Electrons at fillings 2/9, 2/5 and 3/5 of graphene's N = 1 Landau level, above a metal gate

Spin-polarized electrons on the infinite plane are confined to graphene's N = 1 Landau level, with ν particles per flux quantum. Lengths are in magnetic lengths ℓ, and energies in e²/ℓ. A metal plane at distance 8 gives each charge an opposite image. The pair potential is v(r) = 1/r − 1/√(r² + 256), with transform v̂(k) = 2π(1 − exp(−16k))/k. The level's form factor is F = 1 − (1/4)x, with x = k². We bound ε, the least interaction energy per particle less the uniform mean field, in this projected model.

Bounds are rounded outwards: lower ones and their terms down, and upper ones (the trial states' energies) up. Gaps and percentages come from the printed numbers.

The guiding centres Rⱼ have a structure factor s = ⟨|Σⱼ exp(ik·Rⱼ)|²⟩/N ≥ 0, averaged over angles and without the mean density's peak. Write x = k² and [f] = ∫s f exp(−x/2) dx. A particle has on average aₘ = 2ν − 2(−1)ᵐ + [Lₘ] ≥ 0 partners of relative angular momentum m, with Laguerre's Lₘ(x). The statistics make aₘ = 0 for even m. Pairs of holes can't be negative in number either, so aₘ ≥ 8 − 4/ν for odd m. With U = (1 − (1/4)x)² v̂/(4π), ε = ε₀ + [U]/2, where ε₀ = −½∫U exp(−x/2) dx = −0.39982, rounded down. Since s ≥ 0, any W ≤ U has [W] ≤ [U]. A certificate is a W whose moment the constraints bound from below. Interval arithmetic proves each inequality for all x > 0.

Those are the pair constraints. For three-fermion operators O, ⟨O†O + OO†⟩ ≥ 0 gives matrix conditions on the same unknowns. T2 is for a pair with odd m and a hole with angular momentum j about it, up to some m + j. Its diagonal is aₘ/4 + [ψ] ≥ 1, where ψ = 2(i!/(i + l)!) xˡ Lᵢ⁽ˡ⁾(x)² exp(−x/2), i = min(m, j) and l = |m − j|. T1 is for three particles, up to some total angular momentum, and starts with 3a₁ + a₃ ≥ 16 − 16/(3ν).

ν = 2/9.
W = 0.2767L₀ + 0.1288L₁ + 0.0559L₂ + 0.0122L₃ = 0.4736 − 0.2772x + 0.0925x²/2 − 0.0122x³/6 ≤ U

x | 0.5 | 1 | 1.9 | 4 | 7.7 | 10 | 15
U | 0.5414 | 0.2812 | 0.1000 | 0 | 0.1542 | 0.3558 | 0.9763
W | 0.3463 | 0.2406 | 0.0999 | −0.0253 | 0.1530 | 0.2933 | −0.1407

So [W] = 0.3832 − 0.9472ν + 0.1288a₁ + 0.0122a₃, and ε ≥ −0.39982 + 0.08635 = −0.31347.

ν = 2/5.
W = 0.2221L₀ + 0.0956L₁ + 0.0422L₂ + 0.0079L₃ − 0.0001L₄ = 0.3677 − 0.2033x + 0.0653x²/2 − 0.0075x³/6 − 0.0001x⁴/24 ≤ U

x | 0.5 | 1 | 2 | 2.8 | 4 | 7.2 | 10 | 15
U | 0.5414 | 0.2812 | 0.0884 | 0.0269 | 0 | 0.1193 | 0.3558 | 0.9763
W | 0.2741 | 0.1958 | 0.0816 | 0.0267 | −0.0042 | 0.1188 | 0.3080 | 0.2348

So [W] ≥ 0.0483 + 0.0719a₁ + 0.0079(3a₁ + a₃ − 8/3), and ε ≥ −0.3999 + 0.0241 = −0.3758.

ν = 3/5. Use the same certificate.

So [W] ≥ 0.03220 + 0.0719(a₁ − 4/3) + 0.0079(3a₁ + a₃ − 64/9), and ε ≥ −0.39982 + 0.01610 = −0.38372.

Upper bounds come from Hartree–Fock states. Uniform occupation gives νε₀, and each density wave adds its direct energy less its exchange.

State | ν = 2/9 | ν = 2/5 | ν = 3/5
uniform occupation | −0.0888 | −0.159 | −0.2398
stripes | −0.2436 (period 4.8) | −0.300 (period 4.2) | −0.3337 (period 4.2)
triangular Wigner crystal | −0.2849 | −0.323 | −0.3490 (of holes)
triangular crystal of 2-particle bubbles | −0.1990 | −0.297 | −0.3313 (of holes)
triangular crystal of 3-particle bubbles | – | −0.261 | −0.3077 (of holes)

Optimized lower bounds follow, first from the pair constraints up to a given m, and last with one group of them left out.

Constraints | ν = 2/9 | ν = 2/5 | ν = 3/5 | Time
s ≥ 0 alone | −0.3999 | −0.400 | −0.3999 | –
m ≤ 1 | −0.3689 | −0.396 | −0.3968 | 0.04 s
m ≤ 3 | −0.3134 | −0.382 | −0.3877 | 0.07 s
m ≤ 5 | −0.3068 | −0.379 | −0.3855 | 0.05 s
m ≤ 7 | −0.3064 | −0.379 | −0.3855 | 0.06 s
m ≤ 11 | −0.3061 | −0.378 | −0.3847 | 0.09 s
m ≤ 15 | −0.3059 | −0.378 | −0.3847 | 0.1 s
m ≤ 19 | −0.3058 | −0.378 | −0.3847 | 0.1 s
pairs and T1 to 15 | −0.3058 | −0.374 | −0.3825 | 0.2 s
pairs and T2 to 4 | −0.3058 | −0.378 | −0.3847 | 0.1 s
pairs and T2 to 10 | −0.3050 | −0.366 | −0.3770 | 0.6 s
pairs and T1 to 15 and T2 to 16 | −0.3026 | −0.364 | −0.3759 | 1.2 s
m ≤ 19 without the statistics' zeros | −0.3060 | −0.382 | −0.3875 | –
m ≤ 19 without aₘ ≥ 0 | −0.3930 | −0.395 | −0.3847 | –
m ≤ 19 without hole pairs | – | – | −0.3963 | –

With gaps relative to the best trial state's gain over uniform occupation:
At ν = 2/9, −0.3026 ≤ ε ≤ −0.2849 (9.0%); T1 and T2 close 15% of the gap that pairs leave.
At ν = 2/5, −0.364 ≤ ε ≤ −0.323 (25%); T1 and T2 close 25% of the gap that pairs leave.
At ν = 3/5, −0.3759 ≤ ε ≤ −0.3490 (25%); T1 and T2 close 25% of the gap that pairs leave.

The first amplitudes at the relaxations' optima are uncertified, and 0 means under 0.0005.

m | 1 | 3 | 5 | 7
pseudopotential Vₘ | 0.430 | 0.233 | 0.165 | 0.131
ν = 2/9: aₘ with pair constraints | 0 | 0 | 0 | 3.39
with T1 and T2 | 0 | 0 | 1.16 | 0.89
in the best trial state | 0.03 | 0.31 | 1.03 | 1.64
ν = 2/5: aₘ with pair constraints | 0 | 2.04 | 4.32 | 0.12
with T1 and T2 | 0.06 | 2.93 | 1.83 | 0.80
in the best trial state | 0.58 | 2.01 | 2.11 | 1.28
ν = 3/5: aₘ with pair constraints | 1.33 | 2.70 | 4.21 | 1.42
with T1 and T2 | 1.38 | 3.29 | 2.55 | 1.87
in the best trial state | 1.72 | 2.67 | 2.74 | 2.19